The one-dimensional soft-Coulomb model of [H–He–H–H]³⁺

Two electrons on a continuous line repel by w(r) = 1/√(r² + 1), in atomic units. Fixed nuclei of charges 1, 2, 1 and 1 at x = −4.25, −1.25, 1.25 and 4.25 attract each with v(x) = −1/√((x + 4.25)² + 1) − 2/√((x + 1.25)² + 1) − 1/√((x − 1.25)² + 1) − 1/√((x − 4.25)² + 1). E is the lowest singlet, and E′ the lowest triplet. Nuclear repulsion is not included.

Bounds, including those on v and orbital energies, are rounded outwards (lower ones down, upper ones up). Gaps come from the printed numbers.

Cutting the line at ±10 with Neumann conditions can only lower E, and v ≥ −0.557 outside. With one or two electrons out there, their repulsion dropped and the rest bounded as below, the energy is at least −2.419 − 0.557 = −2.976 or −2 × 0.557 = −1.114. So a lower bound for |x| < 10 holds on the whole line, up to −2.976.

At the nuclei, v(−4.25) = −1 − 2/√10 − 1/√31.25 − 1/√73.25 = −1.928, v(−1.25) = −1/√10 − 2 − 1/√7.25 − 1/√31.25 = −2.867, v(1.25) = −1/√31.25 − 2/√7.25 − 1 − 1/√10 = −2.238 and v(4.25) = −1/√73.25 − 2/√31.25 − 1/√10 − 1 = −1.791. Inside the cuts, orbitals 1 to 5 have energies of at least −2.419, −1.932, −1.666, −1.468, −1.203. Dropping w gives E ≥ −2 × 2.419 = −4.838.

A preliminary trial state gives E ≤ −4.17. Bazley's inequality w ≥ P[P(w + c)⁻¹P]⁻¹P − c holds for any projection P and shift c > 0. If P keeps the orbital products with energy under the cutoff −4.17 + c, all others stay at or above −4.17, and a finite matrix gives the bound. For the orbitals (1,1) alone, ⟨w⟩ ≈ 0.719 would become 1/1.4444 − 0.05 ≈ 0.642 at c = 0.05. The cutoff −4.12 keeps (1,1) and (1,2), where 1/(w + 0.05) ≈ [[1.444, −0.127], [−0.127, 1.848]]. From unrounded entries and orbital energies, H becomes [[−4.191, 0.048], [0.048, −3.855]], which gives −4.198. The best trial state's main configurations in the first eight orbitals have these uncertified weights.
orbitals | energy | in that matrix's lowest state | in the best trial state
(1,1) | −2 × 2.419 = −4.838 | 0.9807 | 0.9037
(1,3) | −2.419 − 1.666 = −4.085 | left out | 0.0509
(1,2) | −2.419 − 1.932 = −4.351 | 0.0193 | 0.0204
(2,2) | −2 × 1.932 = −3.864 | left out | 0.0195
(1,4) | −2.419 − 1.468 = −3.887 | left out | 0.0012
(2,4) | −1.932 − 1.468 = −3.400 | left out | 0.0009
(1,5) | −2.419 − 1.203 = −3.622 | left out | 0.0008
all others | – | under 0.0005 | 0.0026

Rayleigh–Ritz with walls at ±10 gives upper bounds, and gaps are relative to w's effect, 0.662.
c | cutoff | Neumann states | lower | upper | gap | time
0.05 | −4.12 | 2 | −4.198 | −4.124 | 11% | 20 ms
0.7 | −3.47 | 7 | −4.1780 | −4.1711 | 1.0% | 20 ms
1.5 | −2.67 | 20 | −4.1762 | −4.1744 | 0.27% | 20 ms
3 | −1.17 | 64 | −4.17576 | −4.17544 | 0.048% | 30 ms
10 | 5.83 | 302 | −4.1756695 | −4.1756640 | 0.00083% | 90 ms
So −4.1756695 ≤ E ≤ −4.1756640. Removing one electron leaves [H–He–H–H]⁴⁺ in [−2.41867, −2.41866], costing 1.7569940 to 1.7570095.

The same method encloses the other state.
state | bound without w (inside the cuts) | main orbitals and weight | lower | upper | minus E
lowest triplet | −4.351 | (1,2), 94% | −3.9719209 | −3.9719185 | [0.2037431, 0.2037510]

Moving the four nuclei gives:
spacings | nuclear repulsion | that plus E | E′ − E
2, 1.5, 2 | 2w(1.5) + 3w(2) + 3w(3.5) + w(5.5) = 3.4541 | [−1.58323, −1.58322] | [0.33588, 0.33590]
2.5, 2, 2.5 | 2w(2) + 3w(2.5) + 3w(4.5) + w(7) = 2.8008 | [−1.75154, −1.75153] | [0.25445, 0.25447]
3, 2.5, 3 | 2w(2.5) + 3w(3) + 3w(5.5) + w(8.5) = 2.34496221 | [−1.8307073, −1.8307017] | [0.2037431, 0.2037510]
3.5, 3, 3.5 | 2w(3) + 3w(3.5) + 3w(6.5) + w(10) = 2.0123 | [−1.87020, −1.87019] | [0.16871, 0.16873]
4.5, 4, 4.5 | 2w(4) + 3w(4.5) + 3w(8.5) + w(13) = 1.5631 | [−1.91036, −1.91035] | [0.12253, 0.12256]
The total falls at each step outwards.